Ising model on the rectangular lattice, with J₁, J₂, J₄, J₅ and J₇

The infinite rectangular lattice consists of the integer points (x, y), with metric R² = x² + 2y². Each site has a spin σ = ±1, and H = Σ J σᵢσⱼ, counting each pair once, with couplings labelled by symmetry class.

class | R² | example | pairs per site
1 | 1 | (0,0) to (1,0) | 1
2 | 2 | (0,0) to (0,1) | 1
4 | 4 | (0,0) to (2,0) | 1
5 | 6 | (0,0) to (2,1) | 2
7 | 9 | (0,0) to (1,2) | 2

Bound the ground-state energy per site, E₀, for (J₁, J₂, J₄, J₅, J₇) = (−5, 4, 2, −1, 2), (3, −2, 1, 1, −1), (−5, 1, 1, −1, 1), (−5, 1, 1, −1, −1), (5, 1, −1, −1, −1) and (3, 3, −3, 2, −2).

With spatial averages C = ⟨σᵢσⱼ⟩, the energy per site is E = J₁C₁ + J₂C₂ + J₄C₄ + 2J₅C₅ + 2J₇C₇. An inequality that holds in every state of a small cluster can be averaged over all the cluster's symmetry images. That makes it a linear constraint on these moments in any configuration, periodic or not. Below, a, b, c, … are the values on a cluster's sites, in order, and brackets give the classes of their pairs. Each step adds a constraint that the last optimum violates, and minimizes E again. The steps were picked from a wider search, with the final certificate known.

For (−5, 4, 2, −1, 2), E = −5C₁ + 4C₂ + 2C₄ − 2C₅ + 4C₇. Term by term, E ≥ −17 at the moments (C₁, C₂, C₄, C₅, C₇) = (1, −1, −1, 1, −1).
On the straight row a (0,0), b (1,0), c (2,0) [ab, bc in class 1; ac in 4], ⟨(a−b+c)²⟩ = 3 − 4C₁ + 2C₄ ≥ 1, as the sum is odd, so L₁ = 1 − 2C₁ + C₄ ≥ 0. It was −2 at the last optimum; now linear programming gives E ≥ −13 at (1, −1, 1, 1, −1).
On the right triangle a (0,0), b (2,0), c (0,1) [ac in 2; ab in 4; bc in 5], (a−b+c)² ≥ 1 gives L₂ = 1 + C₂ − C₄ − C₅ ≥ 0. It was −2; now E ≥ −12 at (0, −1, −1, 1, −1).
On (0,0), (2,0), (1,2) [ab in 4; ac, bc in 7], (a+b+c)² ≥ 1 gives L₃ = 1 + C₄ + 2C₇ ≥ 0. It was −2; now E ≥ −9 at (1, −1, 1, −1, −1).
On the parallelogram a (1,0), b (0,0), c (0,−1), d (1,1) [ab in 1; bc, da in 2; cd in 7], one of a = b, b ≠ c, c ≠ d, d ≠ a must fail. Their failure rates obey (1 − C₁)/2 + 2(1 + C₂)/2 + (1 + C₇)/2 ≥ 1, or L₄ = 2 − C₁ + 2C₂ + C₇ ≥ 0. It was −2; now E ≥ −8 at (0, −1, −1, 1, 0).
The certificate is E + 8 = (9/4)L₁ + 2L₂ + (7/4)L₃ + (1/2)L₄ + (1 + C₂), in which no term is negative. From above, a search of periodic cells suggests σ = −1 only where x + 2y ≡ 0, 1 mod 4 (4-site cell). Per cell 2 of 4, 4 of 4, 4 of 4, 0 of 8 and 4 of 8 pairs are antiparallel, which matches the optimum, so E₀ = −8.
Relative to the ordering energy (a uniformly random configuration’s energy minus this one’s), 8, the gap went 113%, 63%, 50%, 13%, 0, and dropping one constraint reopens it to 38% (L₁), 13% (L₂), 25% (L₃) or 13% (L₄). For general couplings the multipliers are (2J₄ − J₁ − 4J₅ − 2J₇)/4 on L₁, −2J₅ on L₂, (J₁ + 2J₄ − 4J₅ + 2J₇)/4 on L₃, (4J₅ + 2J₇ − J₁ − 2J₄)/2 on L₄ and J₁ + J₂ + 2J₄ − 2J₅ − 2J₇ on (1 + C₂). Varying J₇ alone, the proof holds for 3/2 ≤ J₇ ≤ 5/2. Above 5/2 the structure is beaten by σ = −1 only where y ≡ 0, 1 mod 4 (4-site cell), with moments (1, 0, 1, 0, −1).

For (3, −2, 1, 1, −1), E = 3C₁ − 2C₂ + C₄ + 2C₅ − 2C₇. With L₁ to L₄, E ≥ −10 at (−1, 1, −1, −1, 1).
On the sites of L₃, (a+b−c)² ≥ 1 gives L₅ = 1 + C₄ − 2C₇ ≥ 0. It was −2; now E ≥ −8 at (−1, 1, −1, −1, 0).
On the sites of L₁, (a+b+c)² ≥ 1 gives L₆ = 1 + 2C₁ + C₄ ≥ 0. It was −2, but (−1, 1, 1, −1, 1) still reaches −8.
On the sites of L₂, (b+c−a)² ≥ 1 gives L₇ = 1 − C₂ − C₄ + C₅ ≥ 0. It was −2; now E ≥ −5 at (0, 1, −1, −1, 0).
The certificate is E + 5 = L₅ + (3/2)L₆ + (3/2)L₇ + (1/2)(1 − C₂) + (1/2)(1 + C₅). Take σ = −1 only where x ≡ 0, 1 mod 4 (4-site cell). Per cell 2 of 4, 0 of 4, 4 of 4, 8 of 8 and 4 of 8 pairs are antiparallel, which matches the optimum, so E₀ = −5.
Relative to the ordering energy, 5, the gap went 100%, 60%, 60%, 0, and dropping one constraint reopens it to 40% (L₅), 60% (L₆) or 60% (L₇). As C₁ = (1/2)L₆ + (1/2)L₇ − (1/2)(1 − C₂) − (1/2)(1 + C₅), any configuration within ε of E₀ has −ε ≤ C₁ ≤ (1/3)ε.

For (−5, 1, 1, −1, 1), E = −5C₁ + C₂ + C₄ − 2C₅ + 2C₇. With L₁ to L₇, E ≥ −7 at (1, 1, 1, 1, −1).
On a (1,0), b (0,0), c (2,1), d (0,2) [ab in 1; bc, cd in 5; da in 7], one of a = b, b = c, c = d, d ≠ a must fail. Their failure rates obey (1 − C₁)/2 + 2(1 − C₅)/2 + (1 + C₇)/2 ≥ 1, or L₈ = 2 − C₁ − 2C₅ + C₇ ≥ 0. It was −2; now E ≥ −6 at (1, 0, 1, 0, −1).
The certificate is E + 6 = 2L₁ + L₂ + (1/2)L₈ + (1/2)(1 − C₁) + (3/2)(1 + C₇). Take σ = −1 only where y ≡ 0, 1 mod 4 (4-site cell). Per cell 0 of 4, 2 of 4, 0 of 4, 4 of 8 and 8 of 8 pairs are antiparallel, which matches the optimum, so E₀ = −6.
Relative to the ordering energy, 6, the gap went 17%, 0, and dropping one constraint reopens it to 25% (L₁) or 17% (L₈). Dropping just L₂ costs nothing. For general couplings the multipliers are J₂ + J₄ on L₁, J₂ on L₂, (−J₂ − 2J₅)/2 on L₈, (2J₅ − 2J₁ − 3J₂ − 4J₄)/2 on (1 − C₁) and (J₂ + 2J₅ + 4J₇)/2 on (1 + C₇). Varying J₄ alone, the proof holds for −1 ≤ J₄ ≤ 5/4.

For (−5, 1, 1, −1, −1), E = −5C₁ + C₂ + C₄ − 2C₅ − 2C₇. With L₁ to L₈, E ≥ −7 at (1, 1, 1, 1, 1).
The certificate is E + 7 = 2L₁ + L₂ + (1 − C₁) + (1 − C₅) + 2(1 − C₇). Take σ = +1 everywhere. Per cell 0 of 1, 0 of 1, 0 of 1, 0 of 2 and 0 of 2 pairs are antiparallel, which matches the optimum, so E₀ = −7.
Relative to the ordering energy, 7, dropping one constraint reopens the gap to 14% (L₁) or 29% (L₂). As C₂ = 1 + L₁ + L₂ − 2(1 − C₁) − (1 − C₅), and C₂ ≤ 1 always, any configuration within ε of E₀ has 1 − 2ε ≤ C₂ ≤ 1.

For (5, 1, −1, −1, −1), E = 5C₁ + C₂ − C₄ − 2C₅ − 2C₇. With L₁ to L₈, E ≥ −9 at (−1, 1, 1, 1, 1).
On a (1,0), b (−1,−1), c (0,1), d (2,0) [da in 1; ab, cd in 5; bc in 7], one of a = b, b = c, c = d, d ≠ a must fail. Their failure rates obey 2(1 − C₅)/2 + (1 − C₇)/2 + (1 + C₁)/2 ≥ 1, or L₉ = 2 + C₁ − 2C₅ − C₇ ≥ 0. It was −2; now E ≥ −8 at (−1, 0, 1, 0, 1).
The certificate is E + 8 = L₂ + (1/2)L₉ + (9/2)(1 + C₁) + (3/2)(1 − C₇). Take σ = −1 only where 2x + y ≡ 0, 1 mod 4 (4-site cell). Per cell 4 of 4, 2 of 4, 0 of 4, 4 of 8 and 0 of 8 pairs are antiparallel, which matches the optimum, so E₀ = −8.
Relative to the ordering energy, 8, the gap went 13%, 0, and dropping one constraint reopens it to 13% (L₂) or 13% (L₉). The simpler choice of σ = −1 only where x ≡ 0 mod 2 (2-site cell) has moments (−1, 1, 1, 1, −1), so the certificate's nonzero term is 1 − C₇ = 2, and it lies (3/2)·2 = 3 above the lower bound.

For (3, 3, −3, 2, −2), E = 3C₁ + 3C₂ − 3C₄ + 4C₅ − 4C₇. With L₁ to L₉, E ≥ −17 at (−1, −1, 1, −1, 1).
On a (1,0), b (0,2), c (2,1), d (0,0) [da in 1; bc, cd in 5; ab in 7], one of a = b, b ≠ c, c ≠ d, d ≠ a must fail. Their failure rates obey (1 − C₇)/2 + 2(1 + C₅)/2 + (1 + C₁)/2 ≥ 1, or L₁₀ = 2 + C₁ + 2C₅ − C₇ ≥ 0. It was −2; now E ≥ −11 at (1, −1, 1, −1, 1).
The certificate is E + 11 = 2L₂ + 3L₁₀ + (1 + C₂) + (1 − C₄) + (1 − C₇). Take σ = −1 only where y ≡ 0 mod 2 (2-site cell). Per cell 0 of 2, 2 of 2, 0 of 2, 4 of 4 and 0 of 4 pairs are antiparallel, which matches the optimum, so E₀ = −11.
Relative to the ordering energy, 11, the gap went 55%, 0, and dropping one constraint reopens it to 18% (L₂) or 55% (L₁₀). For general couplings the multipliers are 2J₁ − 2J₅ on L₂, J₁ on L₁₀, J₂ + 2J₅ − 2J₁ on (1 + C₂), 2J₅ − 2J₁ − J₄ on (1 − C₄) and −J₁ − 2J₇ on (1 − C₇). Varying J₅ alone, the proof holds for 3/2 ≤ J₅ ≤ 3. Below 3/2 the structure is beaten by σ = −1 only where 2x + y ≡ 0, 1 mod 4 (4-site cell), with moments (−1, 0, 1, 0, 1).

The searches whose results were kept took 0.6 s.